Band bottom of a face-centred cubic array of antidots with space group F4̄3m

A particle in the infinite continuum has H = −∇²/(4π²) + V. The cell is spanned by perpendicular vectors of length 1, with extra translations (0, 1/2, 1/2), (1/2, 0, 1/2) and (1/2, 1/2, 0). With centres in fractional coordinates, V = 12 in a ball of radius 0.13 centred at (1/4, 1/4, 3/4); V = 12 in a ball of radius 0.1 centred at (0, 0, 0); and V = 0 elsewhere. Bound its least energy E₀.

Bounds are rounded outwards (lower ones down, upper ones up), and each term in a sum's upper bound is rounded up. Percentage widths come from the printed numbers.

The balls fill f = 4×(4π/3)×0.13³ ≈ 0.036811088 and 4×(4π/3)×0.1³ ≈ 0.01675516 of the cell. So ⟨V⟩ ≈ 0.64279, its variance is σ² ≈ 7.30035, and 0 ≤ E₀ ≤ 0.643. Wave vectors are listed in the reciprocal basis, so exp(2πi G·r) is periodic for integers G = (h, j, l) that are all even or all odd, and |G|² = h² + j² + l². The ground state is periodic, and every wave but the constant has kinetic energy t = |G|² ≥ 3. Temple's bound is ⟨V⟩ − σ²/(3 − ⟨V⟩) ≥ −2.46, no better than min V. Capping all those t at 3 lowers H to 3 + V minus 3 times the projector on the constant. So E is a lower bound if 3 + V − E is positive, with harmonic mean at least 3. At E = 0.129 that mean is 1/(0.036811088/14.871 + 0.01675516/14.871 + 0.946433752/2.871) ≈ 3.0007.

The Fourier coefficients are V(G) = Σ V f F S, where F = 3(sin x − x cos x)/x³ at x = 2π|G| × radius, and S is the mean of exp(−2πi G·r) over the centres. Let w sum |V(G)|² over a set of equivalent G, so that by Parseval the w total σ². Off the constant, H ≥ t, so by the Schur complement any E below 3 with Σ w/(t − E) ≤ ⟨V⟩ − E is a lower bound. Try E = −0.251, with F and w calculated from unrounded values:

G | count | t | x | F | S | w | w/(t + 0.251) ≤
(1, 1, 1) | 8 | 3 | 1.41, 1.09 | 0.814, 0.886 | −i, 1 | 1.2875 | 0.3961
(2, 0, 0) | 6 | 4 | 1.63, 1.26 | 0.757, 0.851 | −1, 1 | 0.1604 | 0.0378
(2, 2, 0) | 12 | 8 | 2.31, 1.78 | 0.559, 0.718 | 1, 1 | 1.8349 | 0.2224
(3, 1, 1) | 24 | 11 | 2.71, 2.08 | 0.434, 0.628 | i, 1 | 1.2662 | 0.1126
(2, 2, 2) | 8 | 12 | 2.83, 2.18 | 0.397, 0.600 | −1, 1 | 0.02411 | 0.0020
(4, 0, 0) | 6 | 16 | 3.27, 2.51 | 0.268, 0.495 | 1, 1 | 0.2851 | 0.0176
(3, 3, 1) | 24 | 19 | 3.56, 2.74 | 0.189, 0.425 | −i, 1 | 0.3430 | 0.0179
(4, 2, 0) | 24 | 20 | 3.65, 2.81 | 0.166, 0.403 | −1, 1 | 0.00145 | 0.0001

The remaining 2.0977, or 29% of σ², has t ≥ 24 and adds at most 0.0865. The total, 0.8930, is under ⟨V⟩ − E ≥ 0.8937, so E₀ ≥ −0.251, which is worse than 0.129, and even than min V.

Now keep all waves below t = Λ, and write [g] for a function's matrix in them. Schur's bound subtracts ([V²] − [V]²)/(Λ − E) from [V]. Capping the kinetic energy at Λ replaces [V] by [1/(Λ + V − E)]⁻¹ − Λ + E, since a positive g is at least [1/g]⁻¹. Either way, E is a lower bound if t plus that matrix has no eigenvalue below E.

waves | Λ | Ritz (upper) | Schur | capped | width/(⟨V⟩ − E₀) | time
1 | 3 | 0.65 | −1.13 | 0.12 | 144% | 3 ms
15 | 8 | 0.37 | −0.10 | 0.21 | 43% | 4 ms
59 | 16 | 0.286 | 0.231 | 0.249 | 10% | 12 ms
169 | 32 | 0.278 | 0.257 | 0.262 | 4.3% | 0.1 s
411 | 56 | 0.2752 | 0.2665 | 0.2676 | 2.1% | 0.9 s
965 | 99 | 0.2736 | 0.2699 | 0.2701 | 0.95% | 7.7 s

So 0.2701 ≤ E₀ ≤ 0.2736. The table's percentages take ⟨V⟩ − E₀ as 0.36919. From 169 waves on, the width falls about as Λ^−1.3. The Ritz state has kinetic energy 0.15, and 0.59% and 0.41% of its weight in the two sets of balls, which fill 3.7% and 1.7%.

Second-order perturbation theory has Σw/t ≈ 0.42917 + 0.04010 + 0.22936 + 0.11511 + 0.00201 + 0.01782 + 0.01805 + 0.00007, plus at most 0.0875. Its energy, in [−0.297, −0.208], is provably too low.

At other strengths:

V scaled by | ⟨V⟩ | capped, one wave | E₀ from 411 waves
−1 | −0.643 | −9.210 | [−4.62, −4.48]
0.25 | 0.161 | 0.081 | [0.1189, 0.1200]
1 | 0.643 | 0.129 | [0.2676, 0.2752]
4 | 2.571 | 0.151 | [0.396, 0.428]